Temple and Lehmann bounds for a stretched-exponential well in the d wave

In the continuum in three dimensions, H = −∇² + V(r) (ħ = 1, mass ½), with V(r) = −25e^(−√r). Bound the lowest level E with ℓ = 2, using N-term polynomials in r times r³ e^(−1.5r) or in r² times r³ e^(−0.3r²) as reduced radial functions. Errors are relative to the binding energy.

Bounds are rounded outwards (lower ones down, upper ones up), and Temple's parameter ρ is rounded down. Errors and the gap come from the printed numbers.

Temple's bound, E ≥ ⟨H⟩ − σ²/(ρ − ⟨H⟩) with σ² = ⟨H²⟩ − ⟨H⟩², follows from (H − E)(H − ρ) ≥ 0. It needs a ρ above ⟨H⟩ and no higher than the rest of this sector's spectrum. Interval arithmetic shows V ≥ −0.692 − 11.2/r. That Coulomb potential, a constant plus −b/r with b = 11.2, adds −b²/(2n + 6)² to that constant for n nodes. It therefore has its second level at −0.692 − (11.2/8)² ≈ −2.6520, so take ρ = −2.652. For reference, node counting gives −3.59695692 < E < −3.59695691. The tables give the N-term Ritz upper bound, that state's variance and Temple bound, and Lehmann's lower bound. Brackets give errors from the middle of the node count's interval.

For u = r³ e^(−1.5r), Hu/u = 9/r − 2.25 − 25e^(−√r). ⟨1/r⟩ = 1/2 = 0.5 and ⟨e^(−√r)⟩ ≈ 0.232147, so ⟨H⟩ ≈ −3.55368. The square is 81/r² − 40.5/r + 5.0625 − 450e^(−√r)/r + 112.5e^(−√r) + 625e^(−2√r), so ⟨H²⟩ ≈ 24.30000 − 20.25000 + 5.06250 − 58.61236 + 26.11657 + 36.38620 ≈ 13.00291 and σ² ≈ 0.3743. Temple subtracts 0.3743/0.9017 ≈ 0.4151.
With u normalized and ru added, the matrices of 1, H and H² are S ≈ [[1, 2.33333], [2.33333, 6.22222]], H ≈ [[−3.55368, −8.4174], [−8.4174, −21.3481]] and G ≈ [[13.0029, 30.1007], [30.1007, 74.6623]]. From the unrounded entries, Ritz's equation is λ² + 5.37258λ + 6.44353 ≈ 0. Lehmann's bound, the best Temple bound in the span, is the root below ρ of det(G − ρH − λ(H − ρS)), here λ² + 1.77029λ − 6.81627 ≈ 0.
N | Ritz | its σ² | its Temple bound | Lehmann
1 | −3.553 (1.2%) | 0.374 | −3.97 (10%) | −3.97 (10%)
2 | −3.565 (0.89%) | 0.204 | −3.79 (5.4%) | −3.642 (1.3%)
3 | −3.5945 (0.068%) | 0.01132 | −3.6066 (0.27%) | −3.6017 (0.13%)
4 | −3.596862 (0.0026%) | 0.00239 | −3.5994 (0.068%) | −3.5984 (0.040%)
6 | −3.596939 (0.00050%) | 0.000310 | −3.59727 (0.0087%) | −3.59708 (0.0034%)
8 | −3.596956878 (1.0×10⁻⁶%) | 1.21×10⁻⁶ | −3.5969582 (0.000036%) | −3.59695782 (0.000025%)
At N = 8 (1.5 s), the Ritz state's innermost 1% of probability carries 83% of σ², and its outermost 1% carries 5%. The node count's ρ = −2.23 would take Lehmann's bound to −3.59695752 (0.000017%).

For u = r³ e^(−0.3r²), Hu/u = 4.2 − 0.36r² − 25e^(−√r). ⟨r²⟩ = 35/6 ≈ 5.833333 and ⟨e^(−√r)⟩ ≈ 0.2253836, so ⟨H⟩ ≈ −3.53459. The square is 17.64 − 3.024r² + 0.1296r⁴ − 210e^(−√r) + 18r²e^(−√r) + 625e^(−2√r), so ⟨H²⟩ ≈ 17.64000 − 17.64000 + 5.67000 − 47.33055 + 21.18455 + 33.21364 ≈ 12.7376 and σ² ≈ 0.2443. Temple subtracts 0.2443/0.8826 ≈ 0.2768.
Adding r²u gives S ≈ [[1, 5.83333], [5.83333, 43.75]], H ≈ [[−3.53459, −20.673], [−20.673, −138.581]] and G ≈ [[12.7376, 74.6084], [74.6084, 475.887]]. From the unrounded entries, Ritz's equation is λ² + 5.35211λ + 6.42388 ≈ 0. Lehmann's is λ² + 4.79447λ + 3.74718 ≈ 0.
N | Ritz | its σ² | its Temple bound | Lehmann
1 | −3.534 (1.8%) | 0.244 | −3.82 (6.2%) | −3.82 (6.2%)
2 | −3.534 (1.8%) | 0.244 | −3.82 (6.2%) | −3.82 (6.2%)
3 | −3.5889 (0.22%) | 0.0691 | −3.663 (1.8%) | −3.654 (1.6%)
4 | −3.58965 (0.20%) | 0.06223 | −3.657 (1.7%) | −3.649 (1.4%)
6 | −3.59546 (0.042%) | 0.0213 | −3.619 (0.61%) | −3.616 (0.53%)
8 | −3.59650 (0.013%) | 0.00906 | −3.6061 (0.25%) | −3.6055 (0.24%)
At N = 8 (1.6 s), the Ritz state's innermost 1% of probability carries 56% of σ², and its outermost 1% carries 6%.

With ρ = −2.652, the tables give at best −3.59695782 ≤ E ≤ −3.596956878, a gap of 0.000026%.